Rydberg blockade on a 15-site patch of the Lieb lattice, at detuning Δ = 1.5

15 atoms sit on a square grid of spacing 1 (dots are empty):
  .  .  1  .
  .  .  2  .
  .  .  3  .
  4  5  6  7
  .  .  8  .
  9 10 11 12
  .  . 13  .
  .  . 14  .
  .  . 15  .
A radius of 1.6 blockades 22 pairs: 1–2, 2–3, 3–5, 3–6, 3–7, 4–5, 5–6, 5–8, 6–7, 6–8, 7–8, 8–10, 8–11, 8–12, 9–10, 10–11, 10–13, 11–12, 11–13, 12–13, 13–14, 14–15. No such pair may be doubly excited. In units of half the Rabi frequency, H = −Σ σˣᵢ − Δk on the allowed configurations, where k counts excited atoms and Δ = 1.5. Bound the lowest energy E₀.

Bounds, including those on Hψ/ψ, ⟨k⟩ and the cliques' levels, are rounded outwards (lower ones down, upper ones up). Widths come from the printed bounds.

Keeping the blockade only inside the cliques {1,2}, {3,6,7}, {4,5}, {8,10,11}, {9}, {12,13}, {14,15} enlarges the space, which can only lower the energy. Each clique is then a superatom whose drive grows as √size, with lowest level −(1.5 + √(2.25 + 4×3))/2 > −2.638, −(1.5 + √(2.25 + 4×2))/2 > −2.351 and −(1.5 + √(2.25 + 4×1))/2 = −2, so E₀ ≥ −2×2.638 − 4×2.351 − 2 = −16.68.

Off-diagonal elements are ≤ 0, so E₀ ≥ min Hψ/ψ for any ψ > 0 (Barta). The N(k) configurations with k excitations leave at most F(k) atoms free to be excited. Take ψ = 1.05ᵏ. Then Hψ/ψ (last column) is lowest for an excited set that leaves the most free:
k | N | such a set | its free atoms | F | −k/1.05 − 1.5k − 1.05F ≥
0 | 1 | {} | {1…15} | 15 | −15.75
1 | 15 | {1} | {3…15} | 13 | −16.11
2 | 83 | {1,4} | {3,6…15} | 11 | −16.46
3 | 220 | {1,4,9} | {3,6,7,8,11…15} | 9 | −16.81
4 | 301 | {1,4,9,15} | {3,6,7,8,11,12,13} | 7 | −17.16
5 | 206 | {1,3,4,9,15} | {8,11,12,13} | 4 | −16.47
6 | 57 | {1,3,4,8,9,13} | {15} | 1 | −15.77
7 | 1 | {1,3,4,8,9,13,15} | {} | 0 | −17.17
So this ψ gives E₀ ≥ −17.17. From above, ψ = 1.2ᵏ weights the rows by N×1.44ᵏ ≈ 1, 21.6, 172, 657, 1294, 1275, 508, 12.8. The unrounded weights give ⟨k⟩ ≥ 4.319, so E₀ ≤ −(1.5 + 2/1.2)⟨k⟩ ≤ −13.67.

Now let ψ be any function of k. Barta gives E₀ ≥ −16.54 if every ratio r(k) = ψ(k+1)/ψ(k) has F(k)r(k) ≤ 16.54 − 1.5k − k/r(k−1). Rounding each down:
  r(0) = 16.54/15 → 1.1026
  r(1) = (16.54 − 1.5 − 1/1.1026)/13 → 1.0871
  r(2) = (16.54 − 3 − 2/1.0871)/11 → 1.0636
  r(3) = (16.54 − 4.5 − 3/1.0636)/9 → 1.0243
  r(4) = (16.54 − 6 − 4/1.0243)/7 → 0.9478
  r(5) = (16.54 − 7.5 − 5/0.9478)/4 → 0.9411
  r(6) = (16.54 − 9 − 6/0.9411)/1 → 1.1644
and finally 16.54 − 10.5 − 7/1.1644 ≈ 0.028 ≥ 0. This is a tridiagonal eigenproblem with squared off-diagonals (k+1)F(k) = 15, 26, 33, 36, 35, 24, 7. Rayleigh's upper bound replaces F(k) by its mean (k+1)N(k+1)/N(k), giving 15, 2²×83/15 ≈ 22.1, 3²×220/83 ≈ 23.9, 4²×301/220 ≈ 21.9, 5²×206/301 ≈ 17.1, 6²×57/206 ≈ 9.96, 7²×1/57 ≈ 0.860.

Or each excited atom brings its own factor:
atoms | neighbours | factor | true occupation ≈
1, 15 | 1: {2} | 1.29 | 0.69
4, 9 | 4: {5} | 1.42 | 0.75
2, 14 | 2: {1,3} | 1.02 | 0.07
7, 12 | 7: {3,6,8} | 0.83 | 0.12
3, 13 | 3: {2,5,6,7} | 1.29 | 0.51
5, 10 | 5: {3,4,6,8} | 0.83 | 0.03
6, 11 | 6: {3,5,7,8} | 0.59 | 0.07
8 | 8: {5,6,7,10,11,12} | 1.29 | 0.45
Of the 884 configurations, none is worse than the first of these three:
  none excited, all free: −5×1.29 − 2×1.02 − 2×1.42 − 4×0.83 − 2×0.59 ≥ −15.830
  {1} excited, {3…15} free: −1.5 − 1/1.29 − 4×1.29 − 2×1.42 − 4×0.83 − 2×0.59 − 1.02 ≥ −15.796
  {1,3,4,8,9,13,15} excited, none free: −10.5 − 5/1.29 − 2/1.42 ≥ −15.785
So E₀ ≥ −15.830, against −17.17 with one factor.

Barta's and Rayleigh's bounds, each optimized separately, with parameters counted after symmetry and widths relative to the 3.7365 that driving provably gains below −10.5:
  ψ(k), from the two tridiagonal eigenvalues (7 parameters): [−16.5387, −13.7052], 76%
  a factor per excited atom (8 parameters): [−15.7936, −14.1512], 44%
  × a function of k (14 parameters, 0.1 s): [−15.2777, −14.1581], 30%
  × a factor per free atom (20 parameters, 0.2 s): [−14.5860, −14.2135], 10%
  × pair factors at distance 2 in the blockade graph (32 parameters, 0.2 s): [−14.5314, −14.2145], 8.5%
  eigenvector (all 884 configurations): [−14.2366, −14.2365]

Elsewhere ψ(k) gives [−3.38, −3.13] at Δ = −4, [−10.41, −8.38] at Δ = 0, [−18.97, −16.03] at Δ = 2 and [−140.36, −140.04] at Δ = 20. For large Δ the ends approach −7Δ − 7/Δ and −7Δ − 0.860/Δ.